Choosing moments to bound the energy of a seven-site cluster with 10 bonds in the attractive Hubbard model

The seven sites have one orbital each, and the 10 bonds are 1–2–3–4–5–6, 1–3, 1–7, 3–6, 3–7 and 5–7. The Hamiltonian is H = −t Σ hᵢⱼ + U Σ nᵢ↑nᵢ↓, where hᵢⱼ = Σσ (c†ᵢσ cⱼσ + h.c.) hops along a bond. Here t = 1 and U = −2, so energies are in units of t.

E₀ is the lowest energy of this finite lattice model with seven electrons. Which of 11 families of constraints raise a lower bound on it most cheaply?

Bounds are rounded outwards (lower ones down, upper ones up). Unless stated otherwise, gaps and percentages come from the printed numbers.

The one-electron levels are −3.089, −1.265, −0.222, 0, 0.671, 1.344 and 2.560, so seven free electrons leave an open shell, with one in the orbital at 0, at a total of −9.15. With the interaction, the best determinant found gives E₀ ≤ −12.8127, and a Lanczos vector of spin 1/2 over 1225 determinants gives E₀ ≤ −13.0576. Their difference, 0.2449, serves as the correlation energy.

A ground state chosen with total Sᶻ = ½ makes the matrix ⟨A†B⟩ positive semidefinite for A, B in any list of operators, and has ⟨A†(Σnᵢ − 7)⟩ = ⟨A†(Sᶻ − ½)⟩ = 0, so the least ⟨H⟩ under these conditions is a lower bound. The first list has 1, cᵢσ, nᵢ, nᵢ↑nᵢ↓, cᵢ↑cᵢ↓, the spins Sᵢ and their adjoints. Averaging over the symmetry (4↔6) leaves 223 unknown moments, and the bound is −15.1505, which up to rounding is the free value plus U for three pairs. No state has the optimal moments found. They make site 3 empty, single and double with probabilities p₀ = 0.591, p₁ = 0.000 and p₂ = 0.409, for which Cauchy–Schwarz limits √(⟨h₁₃⟩² + ⟨h₂₃⟩² + ⟨h₃₄⟩² + ⟨h₃₆⟩² + ⟨h₃₇⟩²) to √(8p₁)(√p₀ + √p₂) = 0.00, yet they have √(0.856² + 1.319² + 0.828² + 0.828² + 0.071²) = 1.96.

At site 1 the equations of motion are
  [c₁↑, H] = −c₂↑ − c₃↑ − c₇↑ − 2n₁↓c₁↑,
  [n₁↓c₁↑, H] = −2n₁↓c₁↑ − (n₁↓c₂↑ − S⁻₁c₂↓ + c†₂↓c₁↑c₁↓) − (n₁↓c₃↑ − S⁻₁c₃↓ + c†₃↓c₁↑c₁↓) − (n₁↓c₇↑ − S⁻₁c₇↓ + c†₇↓c₁↑c₁↓).
They suggest some of these 11 candidates, each taken together with adjoints, spin-rotated images and i ↔ j:
- Hubbard operators: nᵢ↓cᵢ↑ on the 7 sites
- bond hops: c†ᵢσ cⱼσ′ on the 10 bonds
- bond pairs: cᵢσ cⱼσ′ on the 10 bonds
- spin-dressed electrons: Sᶻᵢcⱼ↑ + S⁻ᵢcⱼ↓ on the 10 bonds
- charge-dressed electrons: nᵢcⱼ↑ on the 10 bonds
- pair-dressed holes: c†ⱼ↓cᵢ↑cᵢ↓ on the 10 bonds
- assisted hops: Σσ (nᵢ,−σ − ½)c†ᵢσ cⱼσ on the 10 bonds
- spin-dressed Hubbard operators: Sᶻᵢ(nⱼ↓ − ½)cⱼ↑ + S⁻ᵢ(nⱼ↑ − ½)cⱼ↓ on the 10 bonds
- distant charge dressings: nᵢcₖ↑ on the 10 pairs i, k two bonds apart
- distant hops: c†ᵢσ cₖσ′ on the 10 pairs i, k two bonds apart
- three-site density matrices: ρ ⪰ 0 on the 18 connected triples

Each round tries every candidate left. The table gives the share of the remaining gap that it closes, and in brackets the moments that it adds. Of those that close at least 2% and a third of the round's largest share, the best per added moment is kept. A row ends when its family is kept, and too large means over 3500 moments. We stop after six rounds. Figures for sets whose bounds aren't printed use unrounded values.

candidate | round 1 | round 2 | round 3 | round 4 | round 5 | round 6
Hubbard operators | 78% (94)
bond hops | 61% (552) | 8% (520) | 17% (456) | 15% (370) | 8% (338) | 9% (229)
bond pairs | 0% (284) | 0% (252) | <0.1% (252) | 0% (218) | 0.4% (166) | 0.3% (117)
spin-dressed electrons | 45% (433) | 18% (509) | 16% (855) | 21% (969) | 27% (1202)
charge-dressed electrons | 0% (386) | 33% (450) | 37% (506)
pair-dressed holes | 0% (350) | 28% (454) | 31% (738) | 54% (826)
assisted hops | 38% (523) | 0% (468) | 2% (436) | 0.2% (400) | 0.2% (351) | 0.2% (270)
spin-dressed Hubbard operators | 13% (496) | 7% (509) | 4% (919) | 6% (1226) | too large | too large
distant charge dressings | <0.1% (327) | 28% (375)
distant hops | 3% (456) | 3% (430) | 6% (370) | 1% (302) | 2% (302) | 2% (247)
three-site density matrices | 61% (2095) | 43% (2007) | 35% (1927) | 35% (1665) | 30% (1395) | too large

round | added | moments | largest block | seconds for the kept set | E₀ ≥ | gap/correlation energy
1 | Hubbard operators | 317 | 17 | 0.1 | −13.5248 | 191%
2 | distant charge dressings | 692 | 25 | 0.4 | −13.3938 | 137%
3 | charge-dressed electrons | 1198 | 37 | 1.7 | −13.2693 | 86%
4 | pair-dressed holes | 2024 | 53 | 4.6 | −13.1554 | 40%
5 | spin-dressed electrons | 3226 | 69 | 14 | −13.1287 | 29%
6 | bond hops | 3455 | 69 | 16 | −13.1223 | 26%

The charge-dressed electrons work together with the Hubbard operators: they raise the bound by under 0.001 in round 1, but by 0.156 in round 2. Once the Hubbard operators are in, the gain from bond hops falls from 1.282 to 0.035. Leaving one family out of the final set multiplies its gap by 2.0 (Hubbard operators), 1.48 (distant charge dressings), 2.0 (charge-dressed electrons), 2.1 (pair-dressed holes), 1.39 (spin-dressed electrons) and 1.10 (bond hops).

Here are some uncertified moments of the optima found, beside the symmetry-averaged trial state's. Spin correlations are left out where the energy needn't fix them yet.

moment | round 1 | round 2 | round 6 | trial state
⟨n₁⟩ | 0.824 | 0.827 | 0.806 | 0.797
⟨n₂⟩ | 0.878 | 0.825 | 0.712 | 0.625
⟨n₃⟩ | 0.860 | 0.809 | 0.737 | 0.693
⟨n₄⟩ | 1.163 | 1.263 | 1.443 | 1.606
⟨n₅⟩ | 1.054 | 1.012 | 0.942 | 0.900
⟨n₇⟩ | 1.057 | 1.001 | 0.918 | 0.774
⟨n₁↑n₁↓⟩ | 0.238 | 0.240 | 0.213 | 0.201
⟨n₂↑n₂↓⟩ | 0.311 | 0.271 | 0.193 | 0.141
⟨n₃↑n₃↓⟩ | 0.260 | 0.231 | 0.176 | 0.149
⟨n₄↑n₄↓⟩ | 0.478 | 0.520 | 0.590 | 0.676
⟨n₅↑n₅↓⟩ | 0.360 | 0.329 | 0.282 | 0.247
⟨n₇↑n₇↓⟩ | 0.384 | 0.337 | 0.249 | 0.145
⟨h₁₂⟩ | 1.033 | 1.000 | 1.014 | 1.051
⟨h₁₃⟩ | 0.805 | 0.852 | 0.925 | 0.985
⟨h₁₇⟩ | 1.108 | 1.099 | 1.077 | 1.051
⟨h₂₃⟩ | 0.977 | 1.025 | 1.026 | 1.021
⟨h₃₄⟩ | 0.751 | 0.719 | 0.663 | 0.612
⟨h₃₇⟩ | 0.394 | 0.382 | 0.468 | 0.521
⟨h₄₅⟩ | 0.905 | 0.901 | 0.922 | 0.952
⟨S₁·S₂⟩ | – | – | −0.074 | −0.080
⟨S₁·S₃⟩ | – | – | −0.066 | −0.074
⟨S₁·S₇⟩ | – | – | −0.075 | −0.071
⟨S₂·S₃⟩ | – | – | −0.073 | −0.075
⟨S₃·S₄⟩ | – | – | −0.031 | −0.029
⟨S₃·S₇⟩ | – | – | −0.012 | −0.013

With the multipliers checked in interval arithmetic, the families kept give −13.1223 ≤ E₀ ≤ −13.0576. For other values of U, here is the bracket with the first list and Hubbard operators, and the share of it that one more family closes. Families that would need 1800 moments or more in the original model are left out.

U | −8 | 1 | 2 | 4 | 8 | 16
E₀ ≤ | −28.488 | −7.587 | −6.261 | −4.377 | −2.643 | −1.432
E₀ ≥ | −29.952 | −7.735 | −6.747 | −5.344 | −3.674 | −2.150
bond hops | 4% | 8% | 8% | 8% | 9% | 7%
bond pairs | 0% | 0% | 0% | <0.1% | 1% | 1%
spin-dressed electrons | 12% | 64% | 65% | 63% | 71% | 78%
charge-dressed electrons | 32% | 29% | 17% | 13% | 13% | 10%
pair-dressed holes | 24% | 18% | 9% | 6% | 5% | 4%
assisted hops | 9% | 0% | 0% | 2% | 6% | 10%
spin-dressed Hubbard operators | 4% | 12% | 11% | 15% | 32% | 66%
distant charge dressings | 22% | 23% | 12% | 5% | 2% | 0.4%
distant hops | 1% | 0% | 0% | 0% | 0% | 0%